Which orbitals need the T2′ condition

Example 1: CrOS₃²⁻ (singlet), in the valence orbitals of 6-31G

CrOS₃²⁻, tetrahedral at the metal. Its nuclei are fixed at these points, in Å:
Cr 0 0.253 0
O 0 1.903 0
S3 −0.985 −0.444 −1.706
S4 1.97 −0.444 0
S5 −0.985 −0.444 1.706
We keep 32 electrons in 22 localized RHF/6-31G valence orbitals, freeze 50 core electrons and leave out everything beyond the span of the intrinsic atomic orbitals (built on a minimal ANO-RCC basis, with no 4p shell on Cr). Filled in Hartree–Fock: 1 = σ(Cr–O), 2 = σ(Cr–S3), 3 = σ(Cr–S4), 4 = σ(Cr–S5), 5 = s(O), 6 = px(O), 7 = pz(O), 8 = s(S3), 9 = p(S3), 10 = p′(S3), 11 = s(S4), 12 = pz(S4), 13 = p(S4), 14 = s(S5), 15 = p(S5), 16 = p′(S5). Empty: 17 = d(Cr), 18 = d′(Cr), 19 = s(Cr), 20 = σ*(Cr–O), 21 = σ*(S3–Cr–S5), 22 = σ*(S4–Cr–S5).

H is the Hamiltonian in these orbitals, defined by its integrals rounded to doubles, and E₀ is its lowest singlet energy, in this finite basis and not the continuum. Energies are in millihartree, measured from the Hartree–Fock energy, rounded to −2310.27972 hartree. Hartree–Fock means the solution that our iterations reach, which need not be the lowest. Bounds are proved, rounding errors included, and other numbers are only computed. The bounds are rounded outwards, and the windows between them come from the printed numbers, as do percentages. A solve can stop short of its optimum, usually by under 0.1 millihartree, so two solves of the same program can differ slightly.

A lower bound L comes from a semidefinite program that writes H − L as a sum of squares, plus terms that vanish at this electron number and spin. The P, Q and G conditions supply the squares O†O in which O is a sum of terms a_p a_q (P), of terms a†_p a†_q (Q), or of terms a†_p a_q and a constant (G). The T2′ condition supplies (C + u)†(C + u) + (C + v)(C + v)†, whose three-body parts cancel. Here C is a sum of cubic terms a†_p a_q a_r, and u and v are sums of single annihilators. We use the doublet part of T2′, in which C has spin ½ and is a sum of terms E_pq a_r, where E_pq = a†_p↑ a_q↑ + a†_p↓ a_q↓. The dual program minimizes the energy over one- and two-electron density matrices that give the vanishing terms a zero mean and no allowed square a negative one. No real state need have these relaxed density matrices. A square's mean is a quadratic form in its coefficients, so each condition says that this form's matrix has no negative eigenvalue. To write it, we normal-order the terms with respect to Hartree–Fock, and count distinct products of spin-orbital operators as orthonormal.

An upper bound comes from a trial state, for which we try two or more choices of orbitals and starting point, suggested by a rough solve with T2′, and keep the most promising. Apart from the bound, we compute the state's second-order perturbation correction, from a random sample of its terms if there are too many to sum.

A selected-CI trial state of about 1.6 million determinants in natural orbitals gives E₀ ≤ −385.7, and second-order perturbation theory would lower its energy by 7.0. P, Q and G give E₀ ≥ −457.7, so the window between the bounds is 72.0 wide.

The whole T2′ matrix has rows for 22³ = 10648 index triples pqr. It gives E₀ ≥ −405.6, a window of 19.9. To see which orbitals it needs, we now allow only the triples with all three indices in a set A, and let u and v range over all orbitals. Each round tries adding each group of orbitals to A, and also loosening the rule so that a triple needs one index fewer in A, and keeps the change that gains most per new triple. Where two tries are the same up to symmetry, we may solve just one. We stop once we have 94% of the whole matrix's gain or 70% of its triples, or when only one group is left. A group's change in occupation is the sum of |occupation − Hartree–Fock occupation| over its orbitals.
group | orbitals | change in occupation in the trial state | in the relaxed density matrices of P, Q and G
σ(Cr–O) | 1, 20 | 0.202 | 0.267
σ(Cr–S3) | 2 | 0.099 | 0.136
σ(Cr–S4) | 3 | 0.099 | 0.136
σ(Cr–S5) | 4 | 0.099 | 0.136
filled(O) | 5–7 | 0.182 | 0.245
filled(S3) | 8–10 | 0.126 | 0.202
filled(S4) | 11–13 | 0.126 | 0.202
filled(S5) | 14–16 | 0.126 | 0.202
empty(Cr) | 17–19 | 0.408 | 0.649
σ(S3–Cr–S5) | 21 | 0.194 | 0.264
σ(S4–Cr–S5) | 22 | 0.194 | 0.264

Before trying a change, we find the lowest and the fifth-lowest eigenvalue of the enlarged T2′ matrix at the present relaxed density matrices, in thousandths. A negative eigenvalue is a violation, and any above −0.05 is shown as 0. We also find the excess pair energy: how much lower the relaxed density matrices put the mean of H's double excitations ij → ab, from occupied to empty orbitals, than the trial state does. It counts the excitations whose four indices would contain an allowed triple for the first time. We leave it out where it is negligible for every change, and altogether if the relaxed one-electron density matrix, with either none or all of the triples, is far from the trial state's.

We start with σ(Cr–O) and empty(Cr), where the trial state changes the occupations most. That allows 5³ = 125 triples and gives E₀ ≥ −457.7, a window of 72.0.

Round 1, with A = {1, 17–20}.
change | new triples | lowest eigenvalue | fifth | excess pair energy
σ(Cr–S3) | 91 | −0.2 | 0 | 2.6
σ(Cr–S4) | 91 | −0.2 | 0 | 2.6
σ(Cr–S5) | 91 | −0.3 | 0 | 3.4
filled(O) | 387 | −1.7 | 0 | 12.9
filled(S3) | 387 | −0.8 | 0 | 4.9
filled(S4) | 387 | −0.8 | 0 | 4.9
filled(S5) | 387 | −0.9 | 0 | 5.3
σ(S3–Cr–S5) | 91 | −0.1 | 0 | 2.3
σ(S4–Cr–S5) | 91 | −0.1 | 0 | 2.3
looser rule | 1275 | −10.4 | −4.9 | 20.6
Gains (here and below, from the unrounded bounds), largest first: looser rule 1.2, filled(O) 0.20, σ(Cr–S3) 0.00, σ(Cr–S4) 0.00, σ(Cr–S5) 0.00, filled(S3) 0.00, filled(S4) 0.00, filled(S5) 0.00, σ(S3–Cr–S5) 0.00, σ(S4–Cr–S5) 0.00.
We loosen the rule to at least two indices in A, which allows 5³ + 3·5²·17 = 1400 triples and gives E₀ ≥ −456.5, a window of 70.8.

Round 2, with A = {1, 17–20}.
change | new triples | lowest eigenvalue | fifth | excess pair energy
σ(Cr–S3) | 544 | −10.4 | −4.7 | 5.8
σ(Cr–S4) | 544 | −10.4 | −4.7 | 5.8
σ(Cr–S5) | 544 | −9.9 | −4.7 | 5.1
filled(O) | 1800 | −13.4 | −11.2 | 6.9
filled(S3) | 1800 | −10.8 | −6.0 | 5.0
filled(S4) | 1800 | −10.8 | −6.0 | 5.0
filled(S5) | 1800 | −11.1 | −5.8 | 4.8
σ(S3–Cr–S5) | 544 | −16.4 | −5.8 | 15.3
σ(S4–Cr–S5) | 544 | −16.4 | −5.8 | 15.3
looser rule | 4335 | −42.8 | −30.8 | 20.8
Gains, largest first: looser rule 26.2, filled(O) 6.1, σ(S3–Cr–S5) 3.8, σ(S4–Cr–S5) 3.8, filled(S3) 2.7, filled(S4) 2.7, filled(S5) 2.7, σ(Cr–S3) 1.9, σ(Cr–S4) 1.9, σ(Cr–S5) 1.9.
We add σ(S3–Cr–S5), which allows 6³ + 3·6²·16 = 1944 triples and gives E₀ ≥ −452.7, a window of 67.0.

Round 3, with A = {1, 17–21}.
change | new triples | lowest eigenvalue | fifth | excess pair energy
σ(Cr–S3) | 604 | −13.4 | −6.5 | 2.2
σ(Cr–S4) | 604 | −16.7 | −6.4 | 6.4
σ(Cr–S5) | 604 | −15.8 | −6.5 | 3.0
filled(O) | 1944 | −15.2 | −11.5 | 4.7
filled(S3) | 1944 | −12.4 | −8.4 | 3.1
filled(S4) | 1944 | −13.8 | −7.9 | 4.6
filled(S5) | 1944 | −12.9 | −7.6 | 3.4
σ(S4–Cr–S5) | 604 | −27.2 | −11.5 | 20.1
looser rule | 4608 | −49.2 | −30.8 | 16.2
Gains, largest first: looser rule 32.6, σ(S4–Cr–S5) 12.1, filled(O) 8.4, filled(S3) 5.1, σ(Cr–S4) 4.6, filled(S5) 4.6, filled(S4) 4.5, σ(Cr–S5) 4.0, σ(Cr–S3) 3.2.
We add σ(S4–Cr–S5), which allows 7³ + 3·7²·15 = 2548 triples and gives E₀ ≥ −440.6, a window of 54.9.

Round 4, with A = {1, 17–22}.
change | new triples | lowest eigenvalue | fifth
σ(Cr–S3) | 652 | −16.3 | −7.7
σ(Cr–S4) | 652 | −16.3 | −7.7
σ(Cr–S5) | 652 | −16.3 | −7.7
filled(O) | 2052 | −15.9 | −11.1
filled(S3) | 2052 | −13.7 | −8.7
filled(S4) | 2052 | −13.8 | −8.7
filled(S5) | 2052 | −13.8 | −8.7
looser rule | 4725 | −44.1 | −26.4
Gains, largest first: looser rule 29.7, filled(O) 9.8, filled(S3) 7.1, filled(S4) 7.1, filled(S5) 7.1, σ(Cr–S4) 5.0, σ(Cr–S3) 5.0, σ(Cr–S5) 5.0.
We add σ(Cr–S4), which allows 8³ + 3·8²·14 = 3200 triples and gives E₀ ≥ −435.6, a window of 49.9.

Round 5, with A = {1, 3, 17–22}.
change | new triples | lowest eigenvalue | fifth
σ(Cr–S3) | 688 | −15.5 | −7.2
σ(Cr–S5) | 688 | −15.5 | −7.2
filled(O) | 2124 | −15.5 | −10.3
filled(S3) | 2124 | −14.1 | −8.5
filled(S4) | 2124 | −10.8 | −7.5
filled(S5) | 2124 | −14.1 | −8.5
looser rule | 4704 | −37.9 | −19.7
Gains, largest first: looser rule 25.8, filled(O) 9.9, filled(S3) 7.6, filled(S5) 7.6, filled(S4) 6.2, σ(Cr–S3) 5.3, σ(Cr–S5) 5.3.
We add σ(Cr–S3), which allows 9³ + 3·9²·13 = 3888 triples and gives E₀ ≥ −430.3, a window of 44.6.

Round 6, with A = {1–3, 17–22}.
change | new triples | lowest eigenvalue | fifth
σ(Cr–S5) | 712 | −14.2 | −6.6
filled(O) | 2160 | −13.2 | −10.1
filled(S3) | 2160 | −9.0 | −7.0
filled(S4) | 2160 | −9.0 | −7.0
filled(S5) | 2160 | −14.0 | −8.0
looser rule | 4563 | −30.2 | −16.7
Gains, largest first: looser rule 21.5, filled(O) 9.7, filled(S5) 7.7, filled(S3) 6.1, filled(S4) 6.1, σ(Cr–S5) 5.1.
We add σ(Cr–S5), which allows 10³ + 3·10²·12 = 4600 triples and gives E₀ ≥ −425.2, a window of 39.5.

Round 7, with A = {1–4, 17–22}.
change | new triples | lowest eigenvalue | fifth
filled(O) | 2160 | −12.4 | −7.7
filled(S3) | 2160 | −8.5 | −6.5
filled(S4) | 2160 | −8.5 | −6.5
filled(S5) | 2160 | −8.5 | −6.5
looser rule | 4320 | −18.5 | −14.7
Gains, largest first: looser rule 17.3, filled(O) 9.4, filled(S3) 5.8, filled(S4) 5.8, filled(S5) 5.8.
We add filled(O), which allows 13³ + 3·13²·9 = 6760 triples and gives E₀ ≥ −415.8, a window of 30.1.

Round 8, with A = {1–7, 17–22}.
change | new triples | lowest eigenvalue | fifth
filled(S3) | 1944 | −7.6 | −4.7
filled(S4) | 1944 | −7.6 | −4.7
filled(S5) | 1944 | −7.6 | −4.7
looser rule | 3159 | −11.2 | −7.7
Gains, largest first: looser rule 9.2, filled(S3) 4.8, filled(S4) 4.8, filled(S5) 4.8.
We loosen the rule to at least one index in A, which allows 22³ − 9³ = 9919 triples and gives E₀ ≥ −406.6, a window of 20.9.

So 93% of the triples gain 51.1 of the possible 52.1, or 98%.

Example 2: disulfur monoxide with its O–S2 bond stretched to 1.90 Å, in 6-31G

The definitions and methods carry over from above, with every symbol now referring to this example.

Disulfur monoxide (OS₂, SMILES O=S=S, with its heavy atoms numbered from the left), with its O–S2 bond stretched from 1.45 to 1.90 Å. Its nuclei are fixed at these points, in Å:
O −0.853 −1.769 0
S2 0.524 −0.46 0
S3 −0.098 1.345 0
We keep 18 electrons in 24 localized RHF/6-31G orbitals, and freeze 22 core electrons. Filled in Hartree–Fock: 1 = s(O), 2 = p(O), 3 = pz(O), 4 = σ(O–S2), 5 = sp(S2), 6 = σ(S2–S3), 7 = πz(S2–S3), 8 = s(S3), 9 = p(S3). Empty: 10 = σ*(O–S2), 11 = σ*(S2–S3), 12 = πz*(S2–S3). Outer (empty, and beyond the valence shells): 13–16 = s, px, py, pz on O; 17–20 = s, px, py, pz on S2; 21–24 = s, px, py, pz on S3.

Energies are in millihartree, measured from the Hartree–Fock energy, rounded to −869.59837 hartree.

A selected-CI trial state of about 500,000 determinants in natural orbitals gives E₀ ≤ −324.7, and second-order perturbation theory would lower its energy by 8.7. P, Q and G give E₀ ≥ −421.9, so the window between the bounds is 97.2 wide.

The whole T2′ matrix has rows for 24³ = 13824 index triples pqr. It gives E₀ ≥ −340.3, a window of 15.6. To see which orbitals it needs, we now allow only the triples with at least two indices in a set A, and let u and v range over all orbitals.
group | orbitals | change in occupation in the trial state | in the relaxed density matrices of P, Q and G
filled(O) | 1–3 | 0.563 | 0.632
σ(O–S2) | 4, 10 | 0.463 | 0.532
sp(S2) | 5 | 0.046 | 0.073
σ(S2–S3) | 6, 11 | 0.093 | 0.133
πz(S2–S3) | 7, 12 | 0.631 | 0.716
filled(S3) | 8, 9 | 0.140 | 0.222
outer s | 13, 17, 21 | 0.023 | 0.049
outer p | 14–16, 18–20, 22–24 | 0.069 | 0.121

Round 1, with A empty.
change | new triples | lowest eigenvalue | fifth | excess pair energy
filled(O) | 594 | −2.2 | −0.8 | 20.1
σ(O–S2) | 272 | 0 | 0 | 13.6
sp(S2) | 70 | 0 | 0 | 5.2
σ(S2–S3) | 272 | −0.3 | 0 | 13.6
πz(S2–S3) | 272 | −4.0 | −0.7 | 10.4
filled(S3) | 272 | −2.0 | 0 | 9.2
outer s | 594 | 0 | 0 | 2.6
outer p | 4374 | −1.3 | −0.7 | 16.9
Gains (here and below, from the unrounded bounds), largest first: filled(O) 0.80, outer p 0.20, πz(S2–S3) 0.04, filled(S3) 0.04, σ(O–S2) 0.00, sp(S2) 0.00, σ(S2–S3) 0.00, outer s 0.00.
We add filled(O), which allows 3³ + 3·3²·21 = 594 triples and gives E₀ ≥ −421.1, a window of 96.4.

Round 2, with A = {1–3}.
change | new triples | lowest eigenvalue | fifth | excess pair energy
σ(O–S2) | 956 | −25.1 | −7.7 | 16.9
sp(S2) | 430 | −2.7 | −1.4 | 5.9
σ(S2–S3) | 956 | −6.3 | −4.3 | 16.9
πz(S2–S3) | 956 | −24.3 | −8.4 | 11.6
filled(S3) | 956 | −4.1 | −2.4 | 11.1
outer s | 1566 | −5.0 | −1.9 | 5.0
outer p | 6318 | −8.2 | −5.1 | 15.9
looser rule | 3969 | −22.5 | −13.2 | 12.0
Gains, largest first: looser rule 19.6, σ(O–S2) 12.1, outer p 10.0, πz(S2–S3) 3.6, outer s 2.9, σ(S2–S3) 1.8, filled(S3) 1.4, sp(S2) 0.79.
We add σ(O–S2), which allows 5³ + 3·5²·19 = 1550 triples and gives E₀ ≥ −409.0, a window of 84.3.

Round 3, with A = {1–4, 10}.
change | new triples | lowest eigenvalue | fifth | excess pair energy
sp(S2) | 610 | −7.6 | −4.7 | 8.4
σ(S2–S3) | 1292 | −16.0 | −9.7 | 16.9
πz(S2–S3) | 1292 | −24.2 | −13.1 | 11.8
filled(S3) | 1292 | −17.8 | −8.2 | 12.1
outer s | 2034 | −6.4 | −4.6 | 5.3
outer p | 7074 | −13.3 | −9.2 | 13.5
looser rule | 5415 | −33.5 | −18.9 | 11.3
Gains, largest first: looser rule 29.1, outer p 17.9, πz(S2–S3) 10.5, σ(S2–S3) 8.2, outer s 7.1, filled(S3) 5.5, sp(S2) 4.0.
We add πz(S2–S3), which allows 7³ + 3·7²·17 = 2842 triples and gives E₀ ≥ −398.5, a window of 73.8.

Round 4, with A = {1–4, 7, 10, 12}.
change | new triples | lowest eigenvalue | fifth | excess pair energy
sp(S2) | 742 | −9.5 | −6.1 | 8.9
σ(S2–S3) | 1532 | −15.5 | −10.8 | 15.9
filled(S3) | 1532 | −14.4 | −7.7 | 13.4
outer s | 2358 | −6.8 | −4.7 | 6.2
outer p | 7398 | −13.7 | −9.7 | 16.2
looser rule | 6069 | −23.1 | −16.8 | 15.2
Gains, largest first: looser rule 33.8, outer p 23.5, σ(S2–S3) 13.9, filled(S3) 10.1, outer s 9.0, sp(S2) 7.7.
We add sp(S2), which allows 8³ + 3·8²·16 = 3584 triples and gives E₀ ≥ −390.8, a window of 66.1.

Round 5, with A = {1–5, 7, 10, 12}.
change | new triples | lowest eigenvalue | fifth | excess pair energy
σ(S2–S3) | 1616 | −15.5 | −8.4 | 14.6
filled(S3) | 1616 | −15.0 | −7.8 | 13.4
outer s | 2466 | −5.9 | −4.4 | 4.8
outer p | 7398 | −11.8 | −8.5 | 13.5
looser rule | 6144 | −18.9 | −13.8 | 13.0
Gains, largest first: looser rule 33.7, outer p 23.9, σ(S2–S3) 17.1, filled(S3) 12.0, outer s 10.4.
We add σ(S2–S3), which allows 10³ + 3·10²·14 = 5200 triples and gives E₀ ≥ −373.7, a window of 49.0.

Round 6, with A = {1–7, 10–12}.
change | new triples | lowest eigenvalue | fifth | excess pair energy
filled(S3) | 1712 | −10.8 | −6.8 | 12.1
outer s | 2574 | −5.9 | −4.0 | 3.8
outer p | 7074 | −11.9 | −6.4 | 8.8
looser rule | 5880 | −12.9 | −8.3 | 7.8
Gains, largest first: looser rule 27.3, outer p 23.5, filled(S3) 16.6, outer s 11.6.
We add filled(S3), which allows 12³ + 3·12²·12 = 6912 triples and gives E₀ ≥ −357.1, a window of 32.4.

Round 7, with A = {1–12}.
change | new triples | lowest eigenvalue | fifth
outer s | 2538 | −3.6 | −3.0
outer p | 6318 | −5.2 | −4.0
looser rule | 5184 | −5.5 | −4.2
Gains, largest first: looser rule 16.4, outer p 14.7, outer s 9.9.
We add outer s, which allows 15³ + 3·15²·9 = 9450 triples and gives E₀ ≥ −347.2, a window of 22.5.

So 68% of the triples gain 74.7 of the possible 81.6, or 92%.

Example 3: [H₂B···H···CN]⁺ with H1 1.21 Å from B and 1.76 Å from C (singlet), in the valence orbitals of 6-31G

The definitions and methods carry over from above, with every symbol now referring to this example.

The reacting complex [H₂B···H···CN]⁺, with H1 1.21 Å from B and 1.76 Å from C, in a straight line. Its nuclei are fixed at these points, in Å:
H1 0 0 1.01
B 0 0 2.22
H3 0 1.008 2.802
H4 0 −1.008 2.802
C 0 0 −0.75
N 0 0 −1.888
We keep 14 electrons in 15 localized RHF/6-31G valence orbitals, freeze 6 core electrons and leave out everything beyond the span of the intrinsic atomic orbitals (built on a minimal ANO-RCC basis). Filled in Hartree–Fock: 1 = σ(B–H1–C), 2 = σ(B–H3), 3 = σ(B–H4), 4 = σ(C–N), 5 = πx(C–N), 6 = πy(C–N), 7 = sp(N). Empty: 8 = σ*(H1–B), 9 = σ*(H1–C), 10 = px(B), 11 = σ*(B–H3), 12 = σ*(B–H4), 13 = σ*(C–N), 14 = πx*(C–N), 15 = πy*(C–N).

Energies are in millihartree, measured from the Hartree–Fock energy, rounded to −118.05796 hartree.

A selected-CI trial state of about 1 million determinants in natural orbitals gives E₀ ≤ −259.7, and second-order perturbation theory would lower its energy by less than 0.01. P, Q and G give E₀ ≥ −335.8, so the window between the bounds is 76.1 wide.

The whole T2′ matrix has rows for 15³ = 3375 index triples pqr. It gives E₀ ≥ −266.0, a window of 6.3. To see which orbitals it needs, we now allow only the triples with at least two indices in a set A, and let u and v range over all orbitals. Each round tries adding each group of orbitals to A, and keeps the change that gains most. Where two tries are the same up to symmetry, we may solve just one.
group | orbitals | change in occupation in the trial state | in the relaxed density matrices of P, Q and G
σ(B–H1–C) | 1 | 0.080 | 0.121
σ(B–H3) | 2, 11 | 0.050 | 0.087
σ(B–H4) | 3, 12 | 0.050 | 0.087
σ(C–N) | 4, 13 | 0.067 | 0.099
πx(C–N) | 5, 14 | 0.196 | 0.281
πy(C–N) | 6, 15 | 0.196 | 0.280
sp(N) | 7 | 0.156 | 0.213
σ(H1–B) | 8 | 0.046 | 0.102
σ(H1–C) | 9 | 0.188 | 0.341
px(B) | 10 | 0.009 | 0.028

We start with πx(C–N), where the trial state changes the occupations most. That allows 2³ + 3·2²·13 = 164 triples and gives E₀ ≥ −331.7, a window of 72.0.

Round 1, with A = {5, 14}.
change | new triples | lowest eigenvalue | fifth | excess pair energy
σ(B–H1–C) | 187 | −7.6 | −3.0 | 5.5
σ(B–H3) | 428 | −6.3 | −5.0 | 5.5
σ(B–H4) | 428 | −6.3 | −5.0 | 5.5
σ(C–N) | 428 | −7.5 | −4.5 | 7.4
πy(C–N) | 428 | −20.7 | −11.7 | 11.2
sp(N) | 187 | −7.9 | −3.3 | 2.8
σ(H1–B) | 187 | −1.7 | −0.6 | 2.0
σ(H1–C) | 187 | −5.7 | −1.3 | 3.3
px(B) | 187 | −7.3 | −5.8 | 3.1
Gains (here and below, from the unrounded bounds), largest first: πy(C–N) 10.8, σ(C–N) 5.4, sp(N) 2.7, σ(B–H3) 1.4, σ(B–H4) 1.4, px(B) 1.1, σ(H1–C) 0.91, σ(B–H1–C) 0.90, σ(H1–B) 0.15.
We add πy(C–N), which allows 4³ + 3·4²·11 = 592 triples and gives E₀ ≥ −320.9, a window of 61.2.

Round 2, with A = {5, 6, 14, 15}.
change | new triples | lowest eigenvalue | fifth | excess pair energy
σ(B–H1–C) | 283 | −12.9 | −4.9 | 6.1
σ(B–H3) | 596 | −8.9 | −5.0 | 5.7
σ(B–H4) | 596 | −8.9 | −5.0 | 5.7
σ(C–N) | 596 | −7.2 | −4.9 | 4.1
sp(N) | 283 | −9.7 | −4.1 | 0.7
σ(H1–B) | 283 | −4.0 | −1.4 | 2.1
σ(H1–C) | 283 | −13.0 | −2.8 | 4.4
px(B) | 283 | −8.2 | −5.1 | 3.1
Gains, largest first: σ(C–N) 9.8, sp(N) 7.6, σ(H1–C) 6.4, σ(B–H1–C) 2.4, σ(B–H3) 1.9, σ(B–H4) 1.9, px(B) 1.2, σ(H1–B) 0.81.
We add σ(C–N), which allows 6³ + 3·6²·9 = 1188 triples and gives E₀ ≥ −311.1, a window of 51.4.

Round 3, with A = {4–6, 13–15}.
change | new triples | lowest eigenvalue | fifth | excess pair energy
σ(B–H1–C) | 331 | −14.7 | −6.1 | 6.9
σ(B–H3) | 668 | −9.4 | −5.6 | 5.8
σ(B–H4) | 668 | −9.4 | −5.6 | 5.8
sp(N) | 331 | −13.0 | −6.0 | 0.7
σ(H1–B) | 331 | −5.3 | −2.1 | 2.7
σ(H1–C) | 331 | −13.7 | −3.2 | 5.2
px(B) | 331 | −5.9 | −4.1 | 2.9
Gains, largest first: sp(N) 12.8, σ(H1–C) 10.3, σ(B–H1–C) 5.8, σ(B–H3) 2.6, σ(B–H4) 2.6, σ(H1–B) 2.4, px(B) 1.0.
We add sp(N), which allows 7³ + 3·7²·8 = 1519 triples and gives E₀ ≥ −298.3, a window of 38.6.

Round 4, with A = {4–7, 13–15}.
change | new triples | lowest eigenvalue | fifth | excess pair energy
σ(B–H1–C) | 337 | −13.5 | −7.7 | 6.8
σ(B–H3) | 668 | −9.0 | −6.9 | 5.8
σ(B–H4) | 668 | −9.0 | −6.9 | 5.8
σ(H1–B) | 337 | −5.3 | −2.6 | 3.1
σ(H1–C) | 337 | −12.1 | −4.3 | 4.8
px(B) | 337 | −6.4 | −4.1 | 2.8
Gains, largest first: σ(B–H1–C) 8.2, σ(H1–C) 7.3, σ(B–H3) 3.4, σ(B–H4) 3.4, σ(H1–B) 2.1, px(B) 1.2.
We add σ(B–H1–C), which allows 8³ + 3·8²·7 = 1856 triples and gives E₀ ≥ −290.1, a window of 30.4.

Round 5, with A = {1, 4–7, 13–15}.
change | new triples | lowest eigenvalue | fifth | excess pair energy
σ(B–H3) | 644 | −11.8 | −8.2 | 6.9
σ(B–H4) | 644 | −11.8 | −8.2 | 6.9
σ(H1–B) | 331 | −4.9 | −2.6 | 3.6
σ(H1–C) | 331 | −7.7 | −3.9 | 1.5
px(B) | 331 | −6.1 | −3.7 | 2.3
Gains, largest first: σ(B–H3) 6.3, σ(B–H4) 6.3, σ(H1–C) 6.3, σ(H1–B) 3.1, px(B) 1.5.
We add σ(B–H3), which allows 10³ + 3·10²·5 = 2500 triples and gives E₀ ≥ −283.8, a window of 24.1.

So 74% of the triples gain 52.0 of the possible 69.8, or 74%.